Masses 1, 10 and 10 with charges 2, 1 and 1 in a 3D trap, at coupling 0.2

In the 3D continuum (ħ = 1), with no exchange symmetry imposed,
H = p₁²/2 + p₂²/20 + p₃²/20 + r₁² + r₂²/2 + r₃²/2 + 0.4/r₁₂ + 0.4/r₁₃ + 0.2/r₂₃.
Bound the lowest energy E.

Final and intermediate bounds are rounded outwards (lower ones down, upper ones up), with their coefficients rounded in the safe direction. Gaps come from the printed bounds.

1. No repulsion. Dropping the positive repulsion leaves independent oscillators, so E ≥ (3/2)(√2 + √10/10 + √10/10) ≥ 3.070.

2. Tangents. By convexity in r², g/r ≥ 3g/(2d) − gr²/(2d³):
d = 1.4: 0.4/r₁₂ ≥ 0.4285 − 0.146r₁₂²/2
d = 1.4: 0.4/r₁₃ ≥ 0.4285 − 0.146r₁₃²/2
d = 1.1: 0.2/r₂₃ ≥ 0.2727 − 0.151r₂₃²/2
The potential is then at least 1.1297 + Σ Kᵢⱼrᵢ·rⱼ/2, with K = [1.708, 0.146, 0.146; 0.146, 0.703, 0.151; 0.146, 0.151, 0.703].

3. A sum of squares. For symmetric B and the mass matrix M, Σ ‖(∇ⱼ + (Br)ⱼ)ψ‖²/(2mⱼ) ≥ 0 says that the kinetic energy plus r·BM⁻¹Br/2 is at least (3/2)Σ Bᵢᵢ/mᵢ. B = [1.3, 0.09, 0.09; 0.09, 2.61, 0.27; 0.09, 0.27, 2.61] leaves
K − BM⁻¹B = [0.01638, 0.00308, 0.00308; 0.00308, 0.0064, 0.00196; 0.00308, 0.00196, 0.0064],
which is diagonally dominant, hence nonnegative. Dropping it, E ≥ 1.1297 + (3/2)(1.3 + 2.61/10 + 2.61/10) ≥ 3.862.

4. A Gaussian trial state. In exp(−r·Cr/20), ⟨pᵢ²⟩ = 0.15Cᵢᵢ, and each Cartesian component has the covariance 5C⁻¹. A component of rᵢⱼ has the variance σ² = 5(C⁻¹ᵢᵢ + C⁻¹ⱼⱼ − 2C⁻¹ᵢⱼ), and ⟨1/rᵢⱼ⟩ = √(2/π)/σ. Take C = [13, 1, 1; 1, 25, 3; 1, 3, 25], whose leading minors are 13, 324, 7964, with C⁻¹ = [616, −22, −22; −22, 324, −38; −22, −38, 324]/7964.
Kinetic energy: 0.075(13 + 25/10 + 25/10) = 1.35
Trap: (15/2)(2·616 + 324 + 324)/7964 ≤ 1.7705
Repulsion: √(3185.6/π)·(0.4/√984 + 0.4/√984 + 0.2/√724) ≤ 1.0488
So E ≤ 1.35 + 1.7705 + 1.0488 ≤ 4.170.

Result: 3.862 ≤ E ≤ 4.170. The gap is 28.0% of the trial energy's rise above step 1, 1.1.

Second case. With no exchange symmetry imposed,
H = p₁²/2 + p₂²/20 + p₃²/20 + r₁² + r₂²/2 + r₃²/2 + 1/r₁₂ + 1/r₁₃ + 0.5/r₂₃.

1. No repulsion. As in the last case.

2. Tangents. By convexity in r², g/r ≥ 3g/(2d) − gr²/(2d³):
d = 1.5: 1/r₁₂ ≥ 1 − 0.297r₁₂²/2
d = 1.5: 1/r₁₃ ≥ 1 − 0.297r₁₃²/2
d = 1.3: 0.5/r₂₃ ≥ 0.5769 − 0.228r₂₃²/2
The potential is then at least 2.5769 + Σ Kᵢⱼrᵢ·rⱼ/2, with K = [1.406, 0.297, 0.297; 0.297, 0.475, 0.228; 0.297, 0.228, 0.475].

3. A sum of squares. B = [1.18, 0.21, 0.21; 0.21, 1.99, 0.46; 0.21, 0.46, 1.99] leaves
K − BM⁻¹B = [0.00478, −0.00225, −0.00225; −0.00225, 0.01373, 0.00082; −0.00225, 0.00082, 0.01373],
which is diagonally dominant, hence nonnegative. Dropping it, E ≥ 2.5769 + (3/2)(1.18 + 1.99/10 + 1.99/10) ≥ 4.943.

4. A Gaussian trial state. Take C = [11, 2, 2; 2, 19, 4; 2, 4, 19], whose leading minors are 11, 205, 3675, with C⁻¹ = [345, −30, −30; −30, 205, −40; −30, −40, 205]/3675.
Kinetic energy: 0.075(11 + 19/10 + 19/10) = 1.11
Trap: (15/2)(2·345 + 205 + 205)/3675 ≤ 2.2449
Repulsion: √(1470/π)·(1/√610 + 1/√610 + 0.5/√490) ≤ 2.2403
So E ≤ 1.11 + 2.2449 + 2.2403 ≤ 5.596.

Result: 4.943 ≤ E ≤ 5.596. The gap is 25.9% of the trial energy's rise above step 1, 2.526.